An acceptor in a cubic valence band under uniaxial strain

The Luttinger parameters are γ₁ = 1, γ₂ = 0.05 and γ₃ = 0.1. With spin-3/2 matrices J, in effective atomic units, H = 0.5625p² − 0.05Σ_a p_a²J_a² − 0.1Σ_(a<b) p_ap_b(J_aJ_b + J_bJ_a) + 0.25J_z² − 1/r. Enclose E, the lowest level with F_z = L_z + J_z ≡ 3/2 mod 4 and even parity, in the 3D continuum.

Bounds, including intermediate ones, are rounded outwards (lower ones down, upper ones up). Gaps and percentages come from the printed numbers.

The bands' inverse masses are 0.9 and 1.1 along [001], and 0.8 and 1.2 along [111]. At p = 0 the states J_z = 3/2, 1/2, −1/2, −3/2 have energies 0.5625, 0.0625, 0.0625 and 0.5625, so the lowest edge is E₀ = 0.0625. The kinetic energy is ½p·Gp for a 12×12 matrix G, whose symmetric choice has eigenvalues 0.6697 (×4), 1.030 (×4), 1.2 (×2) and 1.4 (×2). The momenta commute, so −0.02iε_abc J_c + 0.07iε_abc J_c³ can be added to G_ab for free, which makes them 0.7920 (×4), 0.8043 (×4), 1.09875 (×2) and 1.70875 (×2).

The kinetic energy is at least 0.3955p², and the sector's lowest Coulomb level has n = 1, so E ≥ −1/(2·0.791·1²) + 0.0625 ≥ −0.56962. From above, the trial function e^(−λr) with nℓ, m, spin = 1s, 0, 3/2 has ⟨H⟩ = 0.5λ² − λ + 0.5625, and λ = 1 gives E ≤ 0.0625.

To prove E ≥ ε, show that H − ε has no negative eigenvalue. For a share t of the kinetic energy, write H − ε = [t(p² + λ²)/2 − 1/r] + W. The bracket is diagonal in the Sturmians, which are Coulomb functions with the common exponent λ and ⟨1/r⟩ = 1. Its entries are tλn − 1, with n = radial nodes + ℓ + 1, so only the first few are negative. W is a sum of squares ‖Xψ‖². Projecting each Xψ on a few Sturmians can only lower it, and leaves a finite matrix (Bazley–Fox).

Take t = 0.79, λ = 1.2 and ε = −0.50631, so that W = ½p·(G − 0.79)p + diag(0.50001, 0.00001, 0.00001, 0.50001). Drop the last term, which is positive. Let c₁ to c₈ be ψ's coefficients on (nℓ, m, spin) = (1s, 0, 3/2), (2s, 0, 3/2), (3s, 0, 3/2), (3d, 2, −1/2), (3d, 1, 1/2), (3d, 0, 3/2), (3d, −1, −3/2), (3d, −2, −1/2). The bracket is nonnegative on all others, and on these it gives
  −0.052c₁² + 0.896c₂² + 1.844c₃² + 1.844c₄² + 1.844c₅² + 1.844c₆² + 1.844c₇² + 1.844c₈².
Projected on n ≤ 2, the term in p·(G − t)p adds
  0.09450(c₁ − (√3/3)c₃ + (10√3/21)c₄ − (40√3/63)c₅ + (10√6/63)c₆ − (10√3/63)c₈)²
  + 0.03096(c₄ − (4/17)c₅ + 1.077c₆ + 0.6920c₈)²
  + 0.02538(c₅ + 1.003c₆ − 1.024c₇ − 0.9273c₈)²
  + 0.02031(c₆ − 0.6167c₇ − 0.5212c₈)²
  + 0.01480(c₇ + 1.354c₈)²
  + 0.02030(c₈)².
The sum has the diagonal 0.0425, 0.896, 1.88, 1.94, 1.99, 1.94, 1.89, 1.94. Eliminating c₈ down to c₁ gives the pivots 1.94, 1.89, 1.94, 1.98, 1.93, 1.87, 0.896, 0.032. With no negative pivots, E ≥ −0.50631.

Now every square is projected on n ≤ N + 1 and ℓ ≤ max ℓ + 1. The upper bound is Rayleigh–Ritz's on n ≤ N, with its own λ, and both are checked in interval arithmetic.
N | max ℓ | functions | λ | t | lower | upper | gap/binding | seconds, given λ
1 | 0 | 1 | 0.7 | 0.76 | −0.13 | 0.063 | 3.2 | 0.1
2 | 1 | 2 | 0.6 | 0.75 | −0.075 | 0.063 | 2.3 | 0.1
3 | 2 | 8 | 0.5 | 0.78 | −0.041 | 0.0050 | 0.76 | 0.2
5 | 4 | 29 | 0.4 | 0.79 | −0.017 | 0.0028 | 0.33 | 0.2
7 | 5 | 59 | 0.4 | 0.79 | −0.0015 | 0.00241 | 0.065 | 0.2
10 | 6 | 156 | 0.4 | 0.76 | 0.0009 | 0.00235 | 0.024 | 0.3
14 | 7 | 268 | 0.4 | 0.75 | 0.00181 | 0.00231 | 0.0083 | 0.5
20 | 8 | 640 | 0.4 | 0.75 | 0.00213 | 0.00231 | 0.0030 | 2
The binding energy obeys 0.06019 ≤ E₀ − E ≤ 0.06037, and relative gaps use its lower end. The earlier lower bounds fall short of the best upper one by 950% (G's least eigenvalue) and 845% (the worked projection).

Keeping only the lowest angular momenta, at N = 14 and the same λ, with t searched afresh:
max ℓ | its weight in ψ at N = 20 (uncertified) | lower | upper
0 | 0.09853 | none found | 0.0625
2 | 0.90045 | 0.00145 | 0.00245
4 | 0.00102 | 0.00181 | 0.00231

The best Ritz function's moments (uncertified), with the first trial's in brackets, are ⟨1/r⟩ ≈ 0.219 (1.00), ⟨r⟩ ≈ 8.47 (1.50), ⟨p²⟩ ≈ 0.246 (1.00), ⟨J_z⟩ ≈ −0.0503 (1.50) and ⟨J_z²⟩ ≈ 0.447 (2.25).

Other levels, bounded the same way:
sector | level | lower | upper | level − E ≥ | ≤
F_z ≡ 1/2 mod 4, even | 1 | −0.44715 | −0.44694 | −0.44946 | −0.44907
F_z ≡ 3/2 mod 4, odd | 1 | −0.066576 | −0.066573 | −0.068886 | −0.068703
F_z ≡ 1/2 mod 4, odd | 1 | −0.066588 | −0.066585 | −0.068898 | −0.068715

Varying the coefficient of J_z²:
coefficient of J_z² | E₀ | binding at least | at most
0 | 0 | 0.51296 | 0.51316
0.125 | 0.03125 | 0.26711 | 0.26740
0.25 | 0.0625 | 0.06019 | 0.06037
0.5 | 0.125 | 0.057455 | 0.057459
1 | 0.25 | 0.057334 | 0.057336